Eleven impenetrable particles of unequal masses

Point particles of masses 3, 6, 3, 1, 6, 1, 1, 3, 3, 6 and 3 keep that order in a hard box of length 1. H = −Σ(1/mᵢ)∂ᵢ², and ψ vanishes at every contact, so this is a billiard in an 11-simplex. Bound its ground energy E, in units of π².

Bounds are rounded outwards (lower ones down, upper ones up). Percentages come from the printed bounds.

Equal masses m are free fermions with E = 506/m, and adding mass lowers E, so 253/3 ≤ E ≤ 506.

Let s₀, …, s₁₁ be the gaps. Their product φ is positive, and its local energy Hφ/φ, whose minimum is a lower bound (Barta), is 2/(3s₀s₁) + 1/(3s₁s₂) + 2/(3s₂s₃) + 2/(s₃s₄) + 1/(3s₄s₅) + 2/(s₅s₆) + 2/(s₆s₇) + 2/(3s₇s₈) + 2/(3s₈s₉) + 1/(3s₉s₁₀) + 2/(3s₁₀s₁₁). Apply AM–GM with the weights (6, 3, 4, 8, 2, 7, 7, 4, 5, 2, 6)/54. The resulting monomial is least at s = (6, 9, 7, 12, 10, 9, 14, 11, 9, 7, 8, 6)/108, so π²E ≥ 8×54³/(6¹²·7²⁸·8¹⁶·9²⁷·10¹⁰·11¹¹·12²⁴·14¹⁴·15⁵·18¹⁵)^(1/54), or E ≥ 131.3.

Dropping the kinetic energy of every (k + 1)-th particle turns it into a wall that may stand anywhere. A block between walls costs e/length², and by Hölder the blocks together cost at least (Σ∛e)³. Unequal blocks are triangles and tetrahedra, certified by finite elements. Their e and all cube roots are rounded down.

k | frozen particles | blocks' masses and e | cost
1 | 1, 3, 5, 7, 9, 11 | (6) 1/6; (1) 1; (1) 1; (3) 1/3; (6) 1/6 | (0.550 + 1 + 1 + 0.693 + 0.550)³ ≥ 54.56
1 | 2, 4, 6, 8, 10 | (3) 1/3; (3) 1/3; (6) 1/6; (1) 1; (3) 1/3; (3) 1/3 | (0.693 + 0.693 + 0.550 + 1 + 0.693 + 0.693)³ ≥ 80.73
2 | 1, 4, 7, 10 | (6, 3) 1.214; (6, 1) 2.475; (3, 3) 5/3; (3) 1/3 | (1.066 + 1.352 + 1.185 + 0.693)³ ≥ 79.28
2 | 2, 5, 8, 11 | (3) 1/3; (3, 1) 3.111; (1, 1) 5; (3, 6) 1.214 | (0.693 + 1.459 + 1.709 + 1.066)³ ≥ 119.6
2 | 3, 6, 9 | (3, 6) 1.214; (1, 6) 2.475; (1, 3) 3.111; (6, 3) 1.214 | (1.066 + 1.352 + 1.459 + 1.066)³ ≥ 120.7
3 | 1, 5, 9 | (6, 3, 1) 6.090; (1, 1, 3) 10.12; (6, 3) 1.214 | (1.826 + 2.163 + 1.066)³ ≥ 129.1
3 | 2, 6, 10 | (3) 1/3; (3, 1, 6) 5.925; (1, 3, 3) 7.330; (3) 1/3 | (0.693 + 1.809 + 1.942 + 0.693)³ ≥ 135.5
3 | 3, 7, 11 | (3, 6) 1.214; (1, 6, 1) 9.806; (3, 3, 6) 3.752 | (1.066 + 2.140 + 1.553)³ ≥ 107.7
3 | 4, 8 | (3, 6, 3) 3.907; (6, 1, 1) 8.718; (3, 6, 3) 3.907 | (1.575 + 2.058 + 1.575)³ ≥ 141.2

Each particle moves in k of its k + 1 rows, so E ≥ 54.56 + 80.73 ≥ 135.2, E ≥ (79.28 + 119.6 + 120.7)/2 ≥ 159.7 and E ≥ (129.1 + 135.5 + 107.7 + 141.2)/3 ≥ 171.1. From above, try Πsᵃ, with a power a for each gap.

gap | adjacent Σ1/m | a | Σ(1/m)/(2a − 1) | mean s
s₀ | 1/3 | 5/4 | 2/9 | 3.5/48 = 0.073
s₁ | 1/3 + 1/6 = 1/2 | 5/4 | 1/3 | 3.5/48 = 0.073
s₂ | 1/6 + 1/3 = 1/2 | 5/4 | 1/3 | 3.5/48 = 0.073
s₃ | 1/3 + 1 = 4/3 | 7/4 | 8/15 | 4.5/48 = 0.094
s₄ | 1 + 1/6 = 7/6 | 7/4 | 7/15 | 4.5/48 = 0.094
s₅ | 1/6 + 1 = 7/6 | 7/4 | 7/15 | 4.5/48 = 0.094
s₆ | 1 + 1 = 2 | 2 | 2/3 | 5/48 = 0.104
s₇ | 1 + 1/3 = 4/3 | 7/4 | 8/15 | 4.5/48 = 0.094
s₈ | 1/3 + 1/3 = 2/3 | 3/2 | 1/3 | 4/48 = 0.083
s₉ | 1/3 + 1/6 = 1/2 | 5/4 | 1/3 | 3.5/48 = 0.073
s₁₀ | 1/6 + 1/3 = 1/2 | 5/4 | 1/3 | 3.5/48 = 0.073
s₁₁ | 1/3 | 5/4 | 2/9 | 3.5/48 = 0.073

With Σ(2a + 1) = 48 and the fourth column's sum, Dirichlet's integral gives π²E ≤ 47×46×(43/9)/4. A polynomial factor improves on it:

degree | terms | E ≤ | excess over 171.1 | time
0 | 1 | 261.7 | 53% | 8 ms
1 | 12 | 256.5 | 50% | 9 ms
2 | 78 | 237.8 | 39% | 20 ms
3 | 364 | 230.9 | 35% | 0.3 s

So 171.1 ≤ E ≤ 230.9, where the lower bound is that of k = 3. The last trial state has the mean gaps (0.064, 0.071, 0.072, 0.099, 0.095, 0.097, 0.115, 0.100, 0.080, 0.072, 0.071, 0.064).